Stark shift of singlet ClGeBr at 10 kV/cm

Treat singlet ClGeBr as a rigid rotor with principal axes a, b and c, ignoring nuclear spin. Its calculated dipole (B3LYP/def2-TZVPPD) is 0.48 D along the a axis and 2.03 D along the b axis. With no angular momentum about the field, a state is a function of the field's direction n = (x, y, z) in the frame (a, b, c). In GHz, with its rounded rotational constants, a coupling of 0.5034 per D·kV/cm and L = −i n×∇ on the unit sphere,

H = 6.08 L_x² + 1.47 L_y² + 1.19 L_z² − 2.4x − 10.2y.

Bound its lowest eigenvalue E, and how well 10 kV/cm orients the dipole. All claims are about this model, not about experiment.

Bounds, including derived ones and any figure marked "at least", are rounded outwards (lower ones down, upper ones up), and the field term's minimum is rounded down. Gaps and percentages come from the printed bounds.

The field term alone gives E ≥ −10.4786. To use the kinetic energy, take Barta's bound E ≥ min Hψ/ψ with ψ = exp(k·n). The linear part of this local energy is (2.66k_x − 2.4)x + (7.27k_y − 10.2)y, when k_z = 0, and the rest is −6.08(n×k)_x² − 1.47(n×k)_y² − 1.19(n×k)_z². Cancelling the linear part, with k ≈ (0.902, 1.4, 0), proves E ≥ −13.17, worse than before. The better choice k = (0.3, 0.76, 0) has

Hψ/ψ ≈ −1.602x − 4.675y − 0.687x² + 0.543xy − 0.107y² − 3.644z².

Add 3.65(x² + y² + z² − 1), which is zero, and complete the squares:

2.963(x + 0.09158y − 0.2704)² + 3.518(y − 0.6436)² + 0.005892z² − 5.324.

Done in exact fractions, this gives E ≥ −5.33.

From above, k = (0.5, 1.06, 0) has |⟨n⟩| = coth 2|k| − 1/(2|k|) = 0.591962, with |k| = 1.17201, and energy (0.591962/1.17201)(1.33·0.5² + 3.635·1.06² − 2.4·0.5 − 10.2·1.06). Hence E ≤ −3.836.

For a convergent ladder, keep the spherical harmonics up to J, and within the rest replace the field term by its minimum, about −10.4786. That lowers H and leaves only shell J + 1 coupled; higher shells lie above 1.19(J + 2)(J + 3) − 10.4786. At J = 0 the coupled levels solve E = −2.4²/[3(−7.82 − E)] − 10.2²/[3(−3.21 − E)], the rest of shell 1 lies at −2.93, and the bound is the least of all these.

J | lower | Ritz (upper) | gap/|E| | time
0 | −8.7 | 0 | 221% | 6 ms
1 | −4.8 | −3.5 | 33% | 4 ms
2 | −3.953 | −3.910 | 1.1% | 5 ms
3 | −3.93330 | −3.93237 | 0.024% | 6 ms
4 | −3.933026 | −3.933013 | 0.00033% | 8 ms
5 | −3.9330227 | −3.9330225 | 5.1×10⁻⁶% | 10 ms

So the exponentials miss E by 36% from below and 2.5% from above, and the ladder passes them at J = 1 and J = 2. Second-order perturbation theory, −(2.4²/2.66 + 10.2²/7.27)/3 = −5.49, is too low by at least 1.5. Harmonic libration about the field, with quanta 4.994 and 11.06, gives half their sum less 10.4786, or −2.452, too high by at least 1.4. Taken alone, the dipole along a gives [−0.61958, −0.61957] and the dipole along b gives [−3.6404, −3.6403]; their sum is too low by at least 0.32.

E is concave in the field, and its slope against the relative field is −√(2.4² + 10.2²)⟨cos⟩, for the angle between dipole and field. At 9.9 and 10.1 kV/cm it is at least −3.87079 and −3.9955, against at most −3.93302 midway. So (−3.87079 + 3.93302)/0.01 ≤ √(2.4² + 10.2²)⟨cos⟩ ≤ (−3.93302 + 3.9955)/0.01, and for singlet ClGeBr ⟨cos⟩ lies in [0.5938, 0.5963]. The last Ritz state has ⟨n⟩ = (0.238, 0.555, 0), uncertified, for a dipole along (0.229, 0.973, 0). The next eigenvalue of this H, 2.66 above E without a field, lies in [0.6284770, 0.6284789] by the last row's matrices, which is 4.56149 to 4.56151 above it.

Gaps and ratios use the printed bounds unless stated. Intermediate decimals and uncertified values are each rounded from full precision, but the libration estimate uses the printed ones. The comparisons with E use the table's best bounds, which are tighter than the worked exponentials'.